Eight strictly correlated electrons in a Gaussian cloud with a Gaussian core

In continuous three-dimensional space, eight electrons have a density ρ that is the sum of a part ∝ exp(−r²), holding 2, and a part ∝ exp(−r²/25), holding 6. Pairs at distance d repel with w = 1/d. V is the least mean repulsion of any plan, a joint distribution of the 8 positions with density ρ.

Bounds on V are rounded outwards (lower ones down, upper ones up), and percentages come from the printed numbers unless stated otherwise. Each ⟨1/r⟩_k is rounded up.

A simple plan puts electron k in the k-th concentric shell of unit charge, in a random direction. By Newton's theorem it sees the inner ones as central charges, so V ≤ Σ(k − 1)⟨1/r⟩_k ≤ 1·0.740 + 2·0.409 + 3·0.260 + 4·0.204 + 5·0.169 + 6·0.140 + 7·0.108 ≤ 5.60.

Upper bounds. The mean number N(r) within r is 1, 2, … at r = 1.06, 1.78, 3.29, 4.43, 5.44, 6.52, 7.96. Cut ρ into 1600 thin shells of equal weight, deal them into 200 equally likely configurations, optimize each one's angles and rotate it at random. Placing electrons at N(r) = t, 1 + t, 2 + t, … for 0 < t < 1 gives V ≤ 4.7581, the zigzag t, 2 − t, 2 + t, 4 − t, 4 + t, … gives 4.7130, and annealing the deal gives 4.7078 (3 s).

Lower bounds. Suppose w ≥ g = u(r) + u(r′) + Σ_{l≤L} K_l(r, r′) P_l(cos θ) at all radii and mutual angles θ, where each kernel K_l is positive semidefinite. Summed over all pairs and self-pairs, its term is a sum of squared multipole moments, which average at least those of ρ (zero for l > 0). So V ≥ 7∫ρu + ½∬ρρK₀ − ½Σ∫ρK_l(r, r). A semidefinite program finds g in 18 radial splines, and interval arithmetic checks it everywhere, lowering it slightly where needed. Gaps to the best plan are relative to its repulsion:
L | unknowns | V ≥ | gap | time | g at r = r′ = 4.4
0 | 171 | 3.9303 | 17% | 3 s | 0.114
1 | 342 | 4.6544 | 1.1% | 6 s | 0.158 + 0.056 cos θ
2 | 513 | 4.7023 | 0.12% | 6 s | 0.170 + 0.076 cos θ + 0.019 P₂
3 | 684 | 4.7024 | 0.11% | 6 s | 0.170 + 0.076 cos θ + 0.019 P₂
4 | 855 | no gain | 0.11% | 8 s | 0.170 + 0.076 cos θ + 0.019 P₂
Terms of g under 0.0005 in size are left out.

So 4.7024 ≤ V ≤ 4.7078. What follows is uncertified. In the best plan, multipole fluctuations account for 9% of the unrounded gap (l = 0), 13% (l = 1) and 21% (l = 2). The rest is any other l, w − g on the plan's pairs, and discretization.

The bound's derivative approximates the Kantorovich potential v = δV/δρ; a trap −v would balance the repulsion. The last three columns are averages over the best plan, for an electron at r and for the count within r:
r | N(r) | ρ | v − v(10) | r² × outward force | distance to nearest neighbour | count's variance
0.53 | 0.20 | 0.28 | 1.55 | 0.07 | 2.2 | 0.16
0.83 | 0.60 | 0.19 | 1.47 | 0.21 | 2.0 | 0.24
1.3 | 1.40 | 0.074 | 1.32 | 0.57 | 2.2 | 0.24
1.9 | 2.10 | 0.017 | 1.12 | 1.14 | 2.3 | 0.23
3.1 | 2.86 | 0.0059 | 0.796 | 2.20 | 3.3 | 0.16
4 | 3.60 | 0.0045 | 0.613 | 2.88 | 4.1 | 0.67
4.8 | 4.37 | 0.0034 | 0.482 | 3.41 | 4.8 | 0.58
5.6 | 5.16 | 0.0025 | 0.374 | 3.89 | 5.5 | 0.29
6.4 | 5.89 | 0.0017 | 0.282 | 4.35 | 5.9 | 0.44
7.4 | 6.66 | 0.00096 | 0.185 | 4.84 | 6.7 | 0.51
8.8 | 7.39 | 0.00039 | 0.0753 | 5.34 | 8.0 | 0.30
10 | 7.72 | 0.00016 | 0 | 5.61 | 9.0 | 0.20

How closely the rounded series for g follow w at r = r′ = 4.4 (rounded and not yet lowered, they can slightly exceed it):
θ | w | L = 1 | L = 2 | L = 3
15° | 0.871 | 0.212 | 0.261 | 0.261
30° | 0.439 | 0.206 | 0.248 | 0.248
45° | 0.297 | 0.198 | 0.228 | 0.228
60° | 0.227 | 0.186 | 0.206 | 0.206
75° | 0.187 | 0.172 | 0.182 | 0.182
90° | 0.161 | 0.158 | 0.161 | 0.161
105° | 0.143 | 0.144 | 0.143 | 0.143
120° | 0.131 | 0.130 | 0.130 | 0.130
150° | 0.118 | 0.110 | 0.116 | 0.116
180° | 0.114 | 0.102 | 0.113 | 0.113

Each program's dual is a relaxed pair distribution. In any plan 8 + 2⟨Σ_{i<j} P_l(cos θ)⟩ is a mean square, but these distributions need to keep it nonnegative only for l ≤ L:
l | L = 1 | L = 2 | L = 3 | plan
1 | 0.1 | 0.1 | 0.1 | 0.1
2 | −14 | 3 | 3.0 | 2.5
3 | 15 | −0.3 | 1.7 | 0.7
4 | 21 | 24 | 25 | 24
5 | −0.3 | −4 | −1.1 | 1.2
6 | 4 | 13 | 12 | 10

Some of the plan's configurations, as radii and angles from the outermost, with their repulsion before rounding:
9.5 at 0°, 8.3 at 143°, 7.0 at 104°, 3.6 at 111°, 3.3 at 107°, 3.0 at 67°, 1.7 at 37°, 0.42 at 161°: repulsion 4.67
9.7 at 0°, 6.3 at 137°, 6.1 at 125°, 5.3 at 96°, 4.2 at 86°, 2.0 at 60°, 1.7 at 52°, 0.63 at 172°: repulsion 4.71
12 at 0°, 6.7 at 165°, 5.4 at 97°, 4.0 at 91°, 3.9 at 90°, 3.6 at 75°, 1.2 at 20°, 0.77 at 171°: repulsion 4.66
8.4 at 0°, 7.7 at 158°, 5.5 at 102°, 4.5 at 92°, 4.2 at 90°, 2.9 at 78°, 1.1 at 24°, 0.89 at 178°: repulsion 4.74
14 at 0°, 6.8 at 179°, 4.2 at 84°, 4.1 at 84°, 4.1 at 82°, 4.1 at 83°, 1.0 at 179°, 0.87 at 1°: repulsion 4.59